A particle on a tree of eight sites with two leads

A particle hops with amplitude −1 along the bonds 1–2, 2–3, 2–4, 4–5, 5–6, 6–7, 7–8, and along semi-infinite chains: one at site 2 and one at site 5. The graph's sites have energies ε, and the chains' sites 0. Is the bottom of the spectrum, E₀, a bound state below the band edge −2?
  (a) ε = (0, 0, 0, 0, 0, 0, 0, 0)
  (b) ε = (−1, 1, 1, 1, 1, −1, 0, −1)
  (c) ε = (0, 1, 0, 1, 0, 1, 0, 0)
  (d) ε = (0, 0, −1, 1, 0, −1, −1, 0)

Bounds are rounded outwards (lower ones down, upper ones up). Percentages come from the rounded numbers as printed.

(a) No hopping is positive, so for any positive ψ, H minus the ratios Hψ/ψ is a sum of squares. The least ratio is therefore a lower bound, even if ψ is not normalizable. Let ψ change by a factor x with each step out along a chain, where the ratio is then −x − 1/x. With x = 3/5 and ψ = (11, 25, 11, 19, 18, 11, 7, 4), Hψ on the graph is
  −25, −11 − 11 − 19 − 15 = −56, −25, −25 − 18 = −43, −19 − 11 − 54/5 = −204/5, −18 − 7 = −25, −11 − 4 = −15, −7
The least ratio is −25/11 there and −34/15 outside, so E₀ ≥ −25/11 ≥ −2.2728.

For an upper bound, take x = 3/5 and ψ = (3, 7, 3, 5, 5, 3, 2, 1). A chain at site i has the amplitudes ψᵢx, ψᵢx², …, which add ψᵢ²x²/(1 − x²) to the squared norm and −2ψᵢ²x/(1 − x²) to the energy. Over the chains Σψᵢ² = 74, so ⟨H⟩ = [−2(21 + 21 + 35 + 25 + 15 + 6 + 2) − 74·(15/8)]/[131 + 74·(9/16)] = −3110/1381 ≤ −2.2519. As that is below −2, the particle binds.

Hence −2.2728 ≤ E₀ ≤ −2.2519, a gap of 8.3% of the trial state's binding energy (2.2519 − 2 = 0.2519). Numerically (uncertified) E₀ ≈ −2.2551, so the lower bound has 85% of the slack.

(b) With x = 2/3 and ψ = (5, 5, 2, 5, 11, 23, 17, 14), Hψ is
  −5 − 5 = −10, 5 − 5 − 2 − 5 − 10/3 = −31/3, 2 − 5 = −3, 5 − 5 − 11 = −11, 11 − 5 − 23 − 22/3 = −73/3, −23 − 11 − 17 = −51, −23 − 14 = −37, −14 − 17 = −31
The least ratio is −51/23 there and −13/6 outside, so E₀ ≥ −51/23 ≥ −2.2174.

For an upper bound, take x = 2/3 and ψ = (1, 1, 0, 1, 3, 7, 5, 4). Over the chains Σψᵢ² = 10, so ⟨H⟩ = [−2(1 + 1 + 3 + 21 + 35 + 20) − 1 + 1 + 1 + 9 − 49 − 16 − 10·(12/5)]/[102 + 10·(4/5)] = −241/110 ≤ −2.1909. As that is below −2, the particle binds.

Hence −2.2174 ≤ E₀ ≤ −2.1909, a gap of 14% of the trial state's binding energy (2.1909 − 2 = 0.1909). Numerically E₀ ≈ −2.1980, so the lower bound has 73% of the slack.

(c) With x = 1 and ψ = (1, 2, 1, 2, 4, 2, 2, 1), Hψ is
  −2, 2 − 1 − 1 − 2 − 2 = −4, −2, 2 − 2 − 4 = −4, −2 − 2 − 4 = −8, 2 − 4 − 2 = −4, −2 − 1 = −3, −2
The least ratio is −2 there and −2 outside, so E₀ ≥ −2. So nothing binds below the band. Long waves on a chain approach −2, so E₀ = −2.

(d) With x = 1/2 and ψ = (3, 6, 4, 5, 11, 17, 15, 6), Hψ is
  −6, −3 − 4 − 5 − 3 = −15, −4 − 6 = −10, 5 − 6 − 11 = −12, −5 − 17 − 11/2 = −55/2, −17 − 11 − 15 = −43, −15 − 17 − 6 = −38, −15
The least ratio is −38/15 there and −5/2 outside, so E₀ ≥ −38/15 ≥ −2.5334.

For an upper bound, take x = 1/2 and ψ = (1, 2, 1, 2, 5, 8, 7, 3). Over the chains Σψᵢ² = 29, so ⟨H⟩ = [−2(2 + 2 + 4 + 10 + 40 + 56 + 21) − 1 + 4 − 64 − 49 − 29·(4/3)]/[157 + 29·(1/3)] = −2.512. As that is below −2, the particle binds.

Hence −2.5334 ≤ E₀ ≤ −2.512, a gap of 4.2% of the trial state's binding energy (2.512 − 2 = 0.512). Numerically E₀ ≈ −2.5145, so the lower bound has 88% of the slack.